First hole band in a continuum model of alternately twisted trilayer MoS₂ at 3°, with a 40 meV bias

Take a moiré period of 6.0 nm and a mass of 0.55 mₑ, rounded so that a wave p = (h, j), in reciprocal vectors 60° apart, costs 101|p|² = 101(h² + hj + j²) meV. Summing over g = (1, 0), (−1, 1), (0, −1), and with illustrative couplings, one valley's holes see −16 Σ cos(g·r + 75°) + 20 in layer 1, −32 Σ cos(g·r − 75°) in layer 2 and −16 Σ cos(g·r + 75°) − 20 in layer 3. Tunnelling out of layer 2 multiplies by −18 Σ exp(iq·r), over q = (−1/3, −1/3), (2/3, −1/3), (−1/3, 2/3). Bloch vector k has p = k + G + K in layers 1 and 3 and k + G − K in layer 2, with K = (1/3, 1/3). G is any reciprocal vector. With bands E₁(k) ≤ E₂(k) ≤ …, bound the first one's width W and the gap Δ = min E₂ − max E₁, and test whether the band is topological.

Bounds not marked as approximate are rounded outwards (lower ones down, upper ones up), scaled squared distances up and margins down. Percentages and bounds on W and Δ come from the printed numbers.

The potential is at least −67.9 and the tunnelling at most 76.4 in norm, so H ≥ 101|p|² − 144.3. Using that on the waves beyond a cutoff, in the Schur complement, gives a lower matrix to set against Ritz's. At Γ and ±K, combine each wave with its turns by 120°, which takes (1, 0) to (−1, 1), and by 240°, weighted by 1, ωᵐ and ω²ᵐ, with ω = exp(2πi/3). H conserves this rotation index m, and the waves with |p|² ≤ 1/3 give these small matrices:

k | m | layer: diagonal entry | size of coupling | lowest level ≤ | with more waves
Γ | 0 | 1: 101/3 + 20 − 16 cos 75° ≈ 49.53; 2: 101/3 − 32 cos 75° ≈ 25.38; 3: 101/3 − 20 − 16 cos 75° ≈ 9.53 | 36, 36 | −27.0 | [−34.0, −33.9]
Γ | 1 | 1: 101/3 + 20 − 16 cos 195° ≈ 69.12; 2: 101/3 − 32 cos 195° ≈ 64.58; 3: 101/3 − 20 − 16 cos 195° ≈ 29.12 | 18, 18 | 20.5 | [4.7, 4.8]
Γ | 2 | 1: 101/3 + 20 − 16 cos 315° ≈ 42.35; 2: 101/3 − 32 cos 315° ≈ 11.04; 3: 101/3 − 20 − 16 cos 315° ≈ 2.35 | 18, 18 | −14.2 | [−16.3, −16.2]
K | 0 | 1: 101/3 + 20 − 16 cos 75° ≈ 49.53; 2: 0; 3: 101/3 − 20 − 16 cos 75° ≈ 9.53 | 18√3, 18√3 | −33.9 | [−44.8, −44.7]
K | 1 | 1: 101/3 + 20 − 16 cos 315° ≈ 42.35; 3: 101/3 − 20 − 16 cos 315° ≈ 2.35 | 0 | 2.4 | [−5.5, −5.4]
K | 2 | 1: 101/3 + 20 − 16 cos 195° ≈ 69.12; 3: 101/3 − 20 − 16 cos 195° ≈ 29.12 | 0 | 29.2 | [12.1, 12.2]
−K | 0 | 1: 20; 2: 101/3 − 32 cos 75° ≈ 25.38; 3: −20 | 18√3, 18√3 | −39.8 | [−46.4, −46.3]
−K | 1 | 2: 101/3 − 32 cos 315° ≈ 11.04 | – | 11.1 | [−5.5, −5.4]
−K | 2 | 2: 101/3 − 32 cos 195° ≈ 64.58 | – | 64.6 | [24.0, 24.1]

In the whole zone |k| ≤ 1/√3, and one lower matrix serves for all levels below −4 if the omitted waves lie higher:

waves | omitted waves at least | upper − lower for E₁ and E₂ at the corners
36 | 101(√(13/3) − 1/√3)² − 144.3 ≈ 84 | up to about 2.5
63 | 101(√(19/3) − 1/√3)² − 144.3 ≈ 236 | up to about 0.033
108 | 101(√(31/3) − 1/√3)² − 144.3 ≈ 558 | up to about 0.00012

The rotations and a mirror with complex conjugation leave 1/6 of the zone, a triangle with corners Γ = (0, 0), K′ = (2/3, −1/3) and K = (1/3, 1/3) (K′ is equivalent to −K). Cut it into cells, and let μ ≤ E₁ be the lower matrix's least eigenvalue. For any point c, μ − 101|k − c|² is concave in k, so its least value at the corners bounds the whole cell. With rounded entries, four triangles give E₁ ≥ −50.0:

corners | μ there | c | 101 × squared distance to c | least difference
Γ, (1/3, −1/6), (1/6, 1/6) | −34.0, −42.0, −41.3 | (0.26, −0.01) | 6.6, 1.9, 2.4 | −43.9
(1/6, 1/6), (1/3, −1/6), K | −41.3, −42.0, −44.8 | (0.33, 0.11) | 2.1, 7.7, 5.2 | −50.0
(1/3, −1/6), (1/2, 0), K | −42.0, −44.5, −44.8 | (0.33, 0.11) | 7.7, 2.3, 5.2 | −50.0
(1/3, −1/6), K′, (1/2, 0) | −42.0, −46.4, −44.5 | (0.59, −0.2) | 6.0, 1.4, 3.1 | −48.0

From above, freeze each cell's lowest state at its centre. Its energy is convex in k, so the corners prove E₁ ≤ −30.4:

corners | frozen state's energy there
Γ, (1/6, −1/12), (1/6, 1/6) | −30.7, −35.0, −37.7
(1/6, −1/12), (1/3, −1/6), (1/6, 1/6) | −35.8, −39.7, −36.4
(1/6, 1/6), (1/3, −1/6), K | −40.2, −33.3, −40.1
(1/3, −1/6), K′, K | −39.3, −40.4, −30.4

E₂ is bounded from below like E₁, after adding to the lower matrix a large multiple of the projector on the centre's lowest state, which has rank one. Conversely, E₁ ≤ −46.323 at K′, E₁ ≥ −33.937 at Γ and E₂ ≤ −16.293 at Γ, so Δ ≤ 17.644 and W ≥ 12.386. The slack is the distance to that, as a share of it. Now bisect the worst cell repeatedly, each half keeping its parent's bound if that is better. Here the corner values and distances aren't rounded.

triangles, at most | min E₁ ≥ | max E₁ ≤ | min E₂ ≥ | W ≤ | slack | time
4 | −49.8 | −30.4 | −19.1 | 19.4 | 57% | 0.3 s
16 | −46.337 | −33.918 | −16.300 | 12.419 | 0.27% | 1.4 s

So 12.386 ≤ W ≤ 12.419 and 17.618 ≤ Δ ≤ 17.644 meV. The band is isolated, with Δ/W ≥ 1.4, and has m = 0, 0 and 0 at Γ, K and −K. Up to sign, their sum is the Chern number modulo 3, so that is a multiple of 3, perhaps zero.

As the phase varies from its 75°, these are the lowest state's m and the least margin by which it lies below the next:

phase | Γ | K | −K
10° | 0, by 58 | 0, by 70 | 0, by 58
40° | 0, by 44 | 0, by 58 | 0, by 53
70° | 0, by 21 | 0, by 41 | 0, by 44
100° | 2, by 1.3 | 0, by 30 | 0, by 26
130° | 2, by 14 | 0, by 25 | 0, by 20
160° | 2, by 11 | 0, by 25 | 0, by 27

So bands 1 and 2 touch at Γ between 70 and 100°.